Moment hierarchy for the mixed-spin (1/2, 2) Heisenberg model on the rhombus-decorated honeycomb lattice

Spins 1/2 (A sites) and 2 (B sites) sit on the infinite honeycomb lattice with every bond replaced by two paths of two bonds. Its 2D cell has eight sites (A1, A2, B1 to B6), and B1(1,0) is B1 shifted by (1,0) cells. Each cell's twelve bonds are equivalent, with J = 1: A1–B1, A1–B2, A1–B3, A1–B4, A1–B5, A1–B6, A2–B1(1,0), A2–B2(1,0), A2–B3, A2–B4(0,1), A2–B5, A2–B6(0,1).
H = Σ J Sᵢ·Sⱼ counts each bond once, with ħ = 1. Bound the ground-state energy per site, e.

Bounds and proved ranges are rounded outwards (lower ends down, upper ends up). Gaps and percentages come from the printed numbers.

Let c be the mean of ⟨S·S⟩ over the bonds. Then e = 1.5 c. Squares give a first bound. Their four-spin terms cancel by S×S = iS, and an unbonded pair is given its extreme S·S.
Let S be A1's spin, and L the sum over B1, B2, B3, B4, B5, B6. For U = −13S − 0.5 L + iS×L and V = 6.5 + S·L,
  0 ≤ U†·U + V² = 169 + 50S·L + L².
On average S·L = 6c and L² ≤ 156, so 300c ≥ −325.
Multiplying by 0.005 gives e ≥ −1.6250.

Any state bounds e from above. These repeat a unit along the given cell vectors, perhaps with commuting or disjoint gates on top, so that interval arithmetic can evaluate them on the infinite lattice.
optimized unit | repeated by | e ≤
eight unentangled spins | (1,0) (0,1) | −1.5 + 10⁻⁶
eight spins with 12 commuting gates exp(−iθSᶻSᶻ), one a bond, in local axes | (1,0) (0,1) | −1.6198
two 8-site clusters | (1,0) (1,−2) | −1.5816
three 8-site clusters joined by six 2-site gates | (1,1) (1,−2) | −1.6059

The matrix ⟨P†Q⟩ over any list of operators is positive semidefinite in every state. A ground state averaged over symmetries keeps its energy, so entries can be equated under translations and 24 point operations, and many vanish or coincide by spin symmetries and time reversal. Optimizing over the remaining entries, or moments, is a semidefinite program, whose dual certificate is verified in interval arithmetic. Lists are centred on A1 and B1, with 1 included, and reach is the sum of an operator's sites' distances from the centre, in bonds. For example, with A1, B1, B2 as sites 0 to 2, the matrix's real part, summed over components, includes
P \ Q | S₀ | S₁ | S₂ | iS₀×S₁ | iS₀×S₂
S₀ | 3/4 | c | c | −c | −c
S₁ | c | 6 | ⟨S₁·S₂⟩ | c | 0
S₂ | c | ⟨S₁·S₂⟩ | 6 | 0 | c
iS₀×S₁ | −c | c | 0 | 3 − (1/2)c | (1/2)⟨S₁·S₂⟩
iS₀×S₂ | −c | 0 | c | (1/2)⟨S₁·S₂⟩ | 3 − (1/2)c

rung | operators added (how many at each centre) | moments | e ≥ | relative gap to −1.6198 | seconds
1 | Sᵢ to reach 1 (7+3) | 5 | −3.1820 | 96% | <0.1
2 | Sᵢ to reach 7 (91+78) | 86 | −3.1820 | 96% | <0.1
3 | Sᵢ·Sⱼ on bonds to reach 9 (60+52) | 156 | −1.9007 | 17% | 0.2
4 | Sᵢ×Sⱼ on bonds to reach 9 (60+52) | 293 | −1.7437 | 7.6% | 0.4
5 | rank-2 SᵢSⱼ on bonds to reach 9 (60+52) | 293 | −1.7437 | 7.6% | 0.5
6 | products of spins two steps apart to reach 4 (126+102) | 859 | −1.6225 | 0.17% | 2
7 | three-spin products to reach 4 (96+48) | 1364 | −1.6220 | 0.14% | 3
8 | products of spins two steps apart to reach 6 (198+198) | 1766 | −1.6220 | 0.14% | 6
Rank 2 is the symmetric traceless part of the tensor product, and pairs two steps apart get all three products. Three-spin products live on connected triples, as Sᵢ(Sⱼ·Sₖ) and Sᵢ·(Sⱼ×Sₖ). The levels of a six-arm star require 6c ≥ −6.5, but rungs 1, 2, 3, 4 and 5 have −12.728, −12.728, −7.603, −6.975 and −6.975. Rung 6 has −6.490.

Starting from rung 7's −1.6220, each group of operators is either dropped or extended by one shell, and the extensions' gains were used to choose rung 8:
operators | e ≥ if dropped | next reach (how many) | moments | e ≥ if extended
Sᵢ | −1.6225 | 8 (103+114) | 1523 | −1.6220
Sᵢ·Sⱼ on bonds | −1.6220 | 11 (84+84) | 1435 | −1.6220
Sᵢ×Sⱼ on bonds | −1.6248 | 11 (84+84) | 1504 | −1.6220
rank-2 SᵢSⱼ on bonds | −1.6220 | 11 (84+84) | 1575 | −1.6220
products of spins two steps apart | −1.6223 | 6 (198+198) | 1766 | −1.6220
three-spin products | −1.6225 | 5 (96+128) | 1695 | −1.6220
Dropping Sᵢ×Sⱼ on bonds costs most, 0.0028 or 127% of that rung's gap. Adding Sᵢ·Sⱼ on bonds gained 1.2813 at first, but none of that is lost by dropping them now.

Rung 7 raises the −1.6250 worked out above to −1.6220, with a separate certificate that isn't printed. So −1.6220 ≤ e ≤ −1.6198, which is 0.1198 to 0.1220 below the unentangled state's −1.5. Quantum Monte Carlo on 800 sites at temperature 1/20 gives an uncertified −1.6208 ± 0.0003. Minimizing and maximizing a mean under rung 7 and e ≤ −1.6198 bounds it too.
symmetry-averaged mean | rung 8, uncertified | proved range
S·S on A1–A2 (2 steps) | 0.226 | 0.217 to 0.234
S·S on A1–B1(1,0) (3 steps) | −0.921 | −0.948 to −0.892
S·S on A1–A1(1,0) (4 steps) | 0.213 | 0.196 to 0.230